Partition function of an Ising ferromagnet on a random cubic graph

Spins σ = ±1 on sites a to l have H = −ΣJσσ′ over 18 bonds.
J = 1: ae, be, bg, ci, df, dl, hi, hj
J = 2: aj, bc, ik
J = 3: ag, cf, dk, el, fj, gk, hl
Bound ln Z at kT = 5.

Bounds are rounded outwards (lower ones down, upper ones up), and the gaps between them come from the printed numbers.

As a trial state, keep only the tree ae, ag, aj, bc, cf, dk, el, fj, gk, hl, ik. Correlations multiply along it, with t₁ = tanh(1/5) = 0.1974, t₂ = tanh(2/5) = 0.3799 and t₃ = tanh(3/5) = 0.5370, so the other bonds' J⟨σσ⟩ are: be via cfja, t₁t₂²t₃²; bg via cfja, t₂²t₃³; ci via fjagk, t₂²t₃⁴; df via kgaj, t₂t₃⁴; dl via kgae, t₁t₃⁴; hi via leagk, t₁t₂t₃⁴; hj via lea, t₁t₂t₃². Gibbs–Bogoliubov adds (t₁t₂t₃² + t₁t₂²t₃² + t₁t₃⁴ + t₂²t₃³ + t₂t₃⁴ + t₁t₂t₃⁴ + t₂²t₃⁴)/T to 12 ln 2 + ln cosh(1/5) + 7 ln cosh(3/5) + 3 ln cosh(2/5), so ln Z ≥ 9.786. Retuning the tree's correlations gives 9.790, with ae moving most, to 0.26.

If a random tree contains each bond with probability ρ, then H is the mean of tree models with couplings J/ρ, and convexity bounds ln Z from above. With the two trees
ae, ag, bc, bg, df, dk, el, fj, gk, hi, hj
ag, aj, be, cf, ci, dk, dl, el, gk, hl, ik
equally likely, ln Z ≤ 12 ln 2 + 4 ln cosh(2/5) + 4 ln cosh(3/5) + (3/2) ln cosh(4/5) + (3/2) ln cosh(6/5) ≤ 10.637. Weighting all spanning trees by Π|J| makes ρ = |J| times the effective resistance: it runs from about 0.43 on df to about 0.79 on el. The unrounded values give 10.506.

Any n sites can hold Σρ ≤ n − 1, and within that limit the best ρ evens out |J|/ρ. The densest part is the whole graph, with Σ|J| = 35 for eleven tree bonds. So ln Z ≤ 12 ln 2 + 11 ln cosh(7/11) ≤ 10.410, whatever the signs.

Splitting Z by the relative signs of some spins merges them into one, which feels the sum of their fields. Each line bounds one branch's ln Z with its own best ρ, after any constant ΣJσσ′/T among the merged spins.
d = g: field 3a + b + f + 6k + l; 11 ln 2 + ln cosh(6/5) + 9 ln cosh(29/45) ≤ 9.971
d = −g: field −3a − b + f + l; 11 ln 2 + 8 ln cosh(5/8) + 2 ln cosh(2/5) ≤ 9.251
d = g = e: field 4a + 2b + f + 6k + 4l; 10 ln 2 + ln cosh(6/5) + 2 ln cosh(4/5) + 6 ln cosh(7/10) ≤ 9.471
d = g = −e: field 2a + f + 6k − 2l; 10 ln 2 + ln cosh(6/5) + 7 ln cosh(3/5) + ln cosh(2/5) ≤ 8.795
d = −g = e: field −2a + f + 4l; 10 ln 2 + ln cosh(4/5) + 5 ln cosh(3/5) + 3 ln cosh(2/5) ≤ 8.307
d = −g = −e: field −4a − 2b + f − 2l; 10 ln 2 + ln cosh(4/5) + 4 ln cosh(13/20) + 2 ln cosh(3/5) + 2 ln cosh(2/5) ≤ 8.510
d = g = e = j: field 6a + 2b + 4f + h + 6k + 4l; 9 ln 2 + 2 ln cosh(6/5) + 3 ln cosh(4/5) + 3 ln cosh(11/15) ≤ 9.042
d = g = e = −j: field 2a + 2b − 2f − h + 6k + 4l; 9 ln 2 + ln cosh(6/5) + 2 ln cosh(4/5) + 4 ln cosh(13/20) + ln cosh(2/5) ≤ 8.283
d = g = −e = j: field 4a + 4f + h + 6k − 2l; 9 ln 2 + ln cosh(6/5) + 2 ln cosh(4/5) + 4 ln cosh(13/20) + ln cosh(2/5) ≤ 8.283
d = g = −e = −j: field −2f − h + 6k − 2l; 9 ln 2 + ln cosh(6/5) + 5 ln cosh(3/5) + ln cosh(2/5) ≤ 7.761
d = −g = e = j: field 4f + h + 4l; 9 ln 2 + 3 ln cosh(4/5) + ln cosh(3/5) + 3 ln cosh(2/5) ≤ 7.515
d = −g = e = −j: field −4a − 2f − h + 4l; 9 ln 2 + 3 ln cosh(4/5) + ln cosh(3/5) + 4 ln cosh(2/5) ≤ 7.593
d = −g = −e = j: field −2a − 2b + 4f + h − 2l; 9 ln 2 + ln cosh(4/5) + 2 ln cosh(7/10) + 2 ln cosh(3/5) + 3 ln cosh(2/5) ≤ 7.558
d = −g = −e = −j: field −6a − 2b − 2f − h − 2l; 9 ln 2 + ln cosh(6/5) + 5 ln cosh(3/5) + 2 ln cosh(2/5) ≤ 7.839
The table sums Z over these branches and those of further splits, giving each its own retuned tree for the lower bound. The spins are picked greedily for the upper bound, in an untimed search. Gaps are relative to ln Z − 12 ln 2, which by enumeration is 1.642.
spins merged | ln Z ≥ | ln Z ≤ | gap | time
dg | 9.813 | 10.368 | 34% | 0.1 s
dge | 9.835 | 10.261 | 26% | 0.2 s
dgej | 9.883 | 10.203 | 19% | 0.3 s
dgejl | 9.897 | 10.118 | 13% | 0.6 s
dgejlc | 9.943 | 10.060 | 7.1% | 0.8 s
dgejlci | 9.960 | 9.961 | 0.061% | 0.2 s

Of one ring of 4 bonds, none is frustrated; of six rings of 5 bonds, none is frustrated. Enumeration gives the levels −35 (×2), −27 (×4), −25 (×8), −23 (×12), … and ln Z = 9.960. Bethe's choice ρ = 1 gives 9.902, which the bounds already show to be too low. At other temperatures, without branching, ln Z is bounded as follows.
T | tree ≥ | exact | reweighted ≤
20 | 8.41 | 8.42 | 8.46
10 | 8.69 | 8.73 | 8.87
5/2 | 14.87 | 14.99 | 15.53
5/4 | 28.69 | 28.70 | 28.77